Partition function of an Ising ferromagnet on the cuboctahedron

Spins σ = ±1 on sites a to l have H = −ΣJσσ′ over 24 bonds.
J = 1: ab, ac, ad, ae, bc, bf, bh, ci, cj, de, df, dg, ej, el, fg, fh, gk, gl, hi, hk, ij, ik, jl, kl
Bound ln Z at kT = 3.

Bounds are rounded outwards (lower ones down, upper ones up), and the gaps between them come from the printed numbers.

As a trial state, keep only the tree ac, bh, ci, cj, df, ej, fg, fh, hi, hk, jl. Correlations multiply along it, with t = tanh(1/3) = 0.3215, so the other bonds' J⟨σσ⟩ are: ab via cih, t⁴; ad via cihf, t⁵; ae via cj, t³; bc via hi, t³; bf via h, t²; de via fhicj, t⁶; dg via f, t²; el via j, t²; gk via fh, t³; gl via fhicj, t⁶; ij via c, t²; ik via h, t²; kl via hicj, t⁵. Gibbs–Bogoliubov adds (5t² + 3t³ + t⁴ + 2t⁵ + 2t⁶)/T to 12 ln 2 + 11 ln cosh(1/3), so ln Z ≥ 9.129. Retuning the tree's correlations gives 9.404, with ci moving most, to 0.87.

If a random tree contains each bond with probability ρ, then H is the mean of tree models with couplings J/ρ, and convexity bounds ln Z from above. With the three trees
ac, ad, bc, bf, ci, de, fh, gl, hk, jl, kl
ab, ac, ae, bh, df, ej, el, fg, fh, hk, ij
ad, bc, cj, dg, ej, fg, gk, hi, ij, ik, jl
equally likely, ln Z ≤ 12 ln 2 + 5 ln cosh(1) + 6 ln cosh(1/2) ≤ 11.208. Over all 331,776 spanning trees, ρ is the effective resistance: 11/24 on every bond. That gives 11.002.

Any n sites can hold Σρ ≤ n − 1, and within that limit the best ρ evens out |J|/ρ. The densest part is the whole graph, with Σ|J| = 24 for eleven tree bonds. So ln Z ≤ 12 ln 2 + 11 ln cosh(8/11) ≤ 11.002, whatever the signs.

Splitting Z by the relative signs of some spins merges them into one, which feels the sum of their fields. Each line bounds one branch's ln Z with its own best ρ, after any constant ΣJσσ′/T among the merged spins.
a = f: field 2b + c + 2d + e + g + h; 11 ln 2 + 10 ln cosh(4/5) ≤ 10.533
a = −f: field c + e − g − h; 11 ln 2 + 10 ln cosh(2/3) ≤ 9.700
a = f = b: field 2c + 2d + e + g + 2h; 2/3 + 10 ln 2 + 9 ln cosh(22/27) ≤ 10.3041
a = f = −b: field 2d + e + g; −2/3 + 10 ln 2 + 9 ln cosh(2/3) ≤ 8.1322
a = −f = b: field 2c + e − g; 10 ln 2 + 9 ln cosh(2/3) ≤ 8.7989
a = −f = −b: field e − g − 2h; 10 ln 2 + 9 ln cosh(2/3) ≤ 8.7989
a = f = b = d: field 2c + 2e + 2g + 2h; 4/3 + 9 ln 2 + 8 ln cosh(5/6) ≤ 10.0773
a = f = b = −d: field 2c + 2h; 9 ln 2 + 8 ln cosh(2/3) ≤ 7.8982
a = f = −b = d: field 2e + 2g; 9 ln 2 + 8 ln cosh(2/3) ≤ 7.8982
a = f = −b = −d: field 0; −4/3 + 9 ln 2 + 7 ln cosh(4/7) ≤ 5.9906
a = −f = b = d: field 2c + 2e; 9 ln 2 + 8 ln cosh(2/3) ≤ 7.8982
a = −f = b = −d: field 2c − 2g; 9 ln 2 + 8 ln cosh(2/3) ≤ 7.8982
a = −f = −b = d: field 2e − 2h; 9 ln 2 + 8 ln cosh(2/3) ≤ 7.8982
a = −f = −b = −d: field −2g − 2h; 9 ln 2 + 8 ln cosh(2/3) ≤ 7.8982
The table sums Z over these branches and those of further splits, giving each its own retuned tree for the lower bound. The spins are picked greedily for the upper bound, in an untimed search. Gaps are relative to ln Z − 12 ln 2, which by enumeration is 1.799.
spins merged | ln Z ≥ | ln Z ≤ | gap | time
af | 9.785 | 10.894 | 62% | 0.1 s
afb | 9.839 | 10.748 | 51% | 0.2 s
afbd | 9.881 | 10.606 | 40% | 0.3 s
afbdi | 9.970 | 10.582 | 34% | 0.7 s
afbdil | 10.052 | 10.313 | 15% | 1 s
afbdilj | 10.084 | 10.214 | 7.2% | 1 s
afbdiljk | 10.116 | 10.117 | 0.056% | 0.2 s

Of eight rings of 3 bonds, none is frustrated; of six rings of 4 bonds, none is frustrated. Enumeration gives the levels −24 (×2), −16 (×24), −12 (×64), −8 (×396), … and ln Z = 10.117. Bethe's choice ρ = 1 gives 9.627, which the bounds already show to be too low. At other temperatures, without branching, ln Z is bounded as follows.
T | tree ≥ | exact | reweighted ≤
12 | 8.35 | 8.41 | 8.50
6 | 8.50 | 8.69 | 9.03
3/2 | 16.72 | 16.76 | 17.28
3/4 | 32.69 | 32.69 | 32.73